Frenkel–Kontorova chain in the potential 1.5(1 − cos x) + 0.2(1 − cos 3x)

An infinite classical chain has atoms at real positions xᵢ, measured as phases of the substrate (radians in H), and H = Σ [W(xᵢ₊₁ − xᵢ) + V(xᵢ)], with W(d) = (d − a)²/2 and V(x) = 1.5(1 − cos x) + 0.2(1 − cos 3x). Bound the least energy per site, E₀, over all configurations and mean spacings, for a = 40°, 60°, 85°, 120°, 140° and 175°.

Bounds are rounded outwards (lower ones down, upper ones up). Gaps come from the printed bounds.

Give the link from x to y the energy W(y − x) + (V(x) + V(y))/2 + u(y) − u(x). For any bounded u the last two terms telescope, so the cheapest link bounds E₀ from below. The symmetry (x, y) → (−y, −x) allows an odd u, so take u = Σ bₘ sin mx, with m = 1 to n. A linear program chooses the bₘ, and interval arithmetic on a refined grid, with a bound on the curvature between its points, proves each minimum. By periodicity only |y − x − a| ≤ π matters.

For a = 40°, the trial state, from a search of periodic ones, has every x = 0°. It gives E₀ ≤ 0.24370, while states with mean steps of 51.4° and 60° lie 328% and 383% higher (such comparisons use unrounded energies, and omit rivals with periods over 7 sites, which can lie closer or slightly lower). With u = 0 a cheapest link runs from about −11° to 11°, and changes sin x by 0.38, which a chain cannot do on average. Percentages are relative to the upper bound.

n | bₘ | lower bound | gap
0 | – | 0.109 | 55%
1 | 0.7 | 0.24369 | 0.0041%

For a = 60°, the trial state has every x = 0°. It gives E₀ ≤ 0.54832, while states with mean steps of 51.4° and 60° lie 89% and 104% higher. With u = 0 a cheapest link runs from about −17° to 17°, and changes sin x by 0.58.

n | bₘ | lower bound | gap
0 | – | 0.242 | 56%
1 | 1.05 | 0.54830 | 0.0036%

For a = 85°, the trial state has every x = 0°. It gives E₀ ≤ 1.10044, while states with mean steps of 51.4° and 60° lie 8.7% and 10% higher. With u = 0 a cheapest link runs from about −25° to 25°, and changes sin x by 0.85.

n | bₘ | lower bound | gap
0 | – | 0.475 | 57%
1 | 0.8 | 0.969 | 12%
2 | 0.91, 0.28 | 1.10038 | 0.0055%

For a = 120°, the trial state takes x = 101.4°, 258.6°, 360° and repeats 360° further on, a mean step of 120°. It gives E₀ ≤ 1.36144, while states with mean steps of 102.9° and 90° lie 3.0% and 5.5% higher. With u = 0 a cheapest link runs from about −39° to 39°, and changes sin x by 1.3.

n | bₘ | lower bound | gap
0 | – | 0.893 | 34%
1 | 0.386 | 1.3346 | 2.0%
2 | 0.382, 0.020 | 1.35951 | 0.14%

For a = 140°, the trial state takes x = 101.4°, 258.6°, 360° and repeats 360° further on, a mean step of 120°. It gives E₀ ≤ 1.42236, while states with mean steps of 144° and 154.3° lie 4.2% and 6.9% higher. With u = 0 a cheapest link runs from about −96° to 17°, and changes sin x by 1.3. A step is skipped if the linear program's unrounded optimum gains under 0.1% on the step before.

n | bₘ | lower bound | gap
0 | – | 1.078 | 24%
1 | 0.263 | 1.3902 | 2.3%
2 | – | gains under 0.1% | –
3 | 0.3036, −0.0235, 0.0621 | 1.41395 | 0.59%
5 | not listed | 1.42194 | 0.030%

For a = 175°, the trial state takes x = −26.4°, 117.7° and repeats 360° further on, a mean step of 180°. It gives E₀ ≤ 1.45894, while states with mean steps of 154.3° and 144° lie 6.6% and 11% higher. With u = 0 a cheapest link runs from about −115° to 25°, and changes sin x by 1.3.

n | bₘ | lower bound | gap
0 | – | 1.4013 | 4.0%
1 | 0.041 | 1.45460 | 0.30%
2 | – | gains under 0.1% | –
3 | 0.069, −0.087, −0.046 | 1.45853 | 0.028%

The lower bounds took 3 s.